Bosons with three-body repulsion on the honeycomb lattice with second neighbours at filling 2

Each site of the infinite honeycomb lattice with second neighbours (short bonds to first and long bonds to second neighbours) holds any number of bosons, n = b†b. A site has 3 short bonds and 6 long bonds.
H = −Σ_short K_ij − ¼ Σ_long K_ij + Σ u_i, with K_ij = b_i†b_j + h.c. and u = −2n(n − 1) + 4n(n − 1)(n − 2).
Bound e, the lowest energy per site at mean density ⟨n⟩ = 2.

Bounds and percentage ranges are rounded outwards (lower ends down, upper ends up). Gaps and other percentages come from the printed numbers.

Anderson's bound writes H as a sum of overlapping cluster Hamiltonians h, each at least its lowest level. Single bonds need no chemical potential here. Each h conserves N = Σ n, so small N can be diagonalized (levels at or near the minimum are rounded down, to certified floors). For the tail of large N, h is bounded by a sum of one-site floors, since ±K_ij ≤ n_i + n_j.
A short bond has h = −K₁₂ + (2/9)(u₁ + u₂). On |2, 2⟩, |3, 1⟩, |4, 0⟩ (symmetrized) it is [−16/9, −2√3, 0; −2√3, 8/3, −2; 0, −2, 16]. For N = 0…4 the lowest levels are 0, −1, −2.493, −3.385, −3.7188. For whole n the floor is (8/9)n³ − (28/9)n² + (11/9)n ≥ 3n − 28/3 on each end, so h ≥ 3N − 56/3, which is at least −3.6667 from N = 5 on.
A long bond has 1/4 times the h of a short bond.
So e ≥ 3/2 × (−3.7188) + 3 × (−0.9297) ≥ −8.368.

Trial states bound e from above. The best Gutzwiller product of one-site states that was found has probabilities P(0), P(1), … ≈ 0.009, 0.150, 0.676, 0.162, 0.003, <0.001, … with |⟨b⟩| = 1.10. From its unrounded amplitudes, on-site energy −0.553 and hopping −5.481 give e ≤ −6.034. Products of clusters of 2 sites, holding 1/3 of the short bonds, give −6.086. Those of 3 sites, holding 4/9 of the short bonds and 1/9 of the long bonds, give −6.109. Those of 4 sites, holding 1/2 of the short bonds and 1/4 of the long bonds, give −6.126.

In the table, a cluster's bonds first have equal weights within a class, each with its share of its ends. Then each u, n and bond gets its own weight. The chemical potential is optimized for every entry. Sectors up to the listed N are certified one by one, on symmetric states, which hold the lowest level by Perron–Frobenius. A 4-clique is four mutually bonded sites. Gaps from the reweighted bounds to −6.126 are relative to T = 5.51, the size of the hopping energy in the cluster product.
clusters | sites | N ≤ | states in the largest sector | e ≥ (equal) | e ≥ (reweighted) | gap | seconds
bonds | 2, 2 | 24 | 13 | −8.368 | −8.368 | 41% | 0.2
triangles | 3, 3, 3 | 9 | 30 | −7.550 | −7.509 | 25% | 0.4
4-cliques | 4 | 12 | 102 | −7.119 | −7.111 | 18% | 0.2

For the 4-cliques, leaving the weights of n or of u unoptimized gives −7.112 or −7.119. With all weights free, also making equivalent sites agree on every P(n) up to n = 5 adds nothing visible. At the reweighted optimum (−7.111) the 4-site cluster has N = 8, and P(n) ≈ 0.005, 0.131, 0.726, 0.136, 0.002, <0.001, … on a site of degree 3, against 0.008, 0.149, 0.681, 0.159, 0.003, <0.001, … in the cluster product. Thus −7.111 ≤ e ≤ −6.126, and the Gutzwiller bound is too high by 1.6% to 20% of T.

With the hopping scaled by s, using reweighted 4-cliques:
s | e ≥ | Gutzwiller e ≤ | its largest |⟨b⟩|
1/4 | −4.153 | −4.000 | 0
1/2 | −4.715 | −4.033 | 0.53
3/4 | −5.739 | −4.795 | 0.98
5/4 | −8.694 | −7.492 | 1.17
3/2 | −10.404 | −9.079 | 1.21
2 | −14.051 | −12.493 | 1.25
As e is concave in s, the true hopping energy at s = 1 is at least (−14.051 + 6.126)/1 = −7.925 and at most (−6.126 + 4.715)/0.5 = −2.822.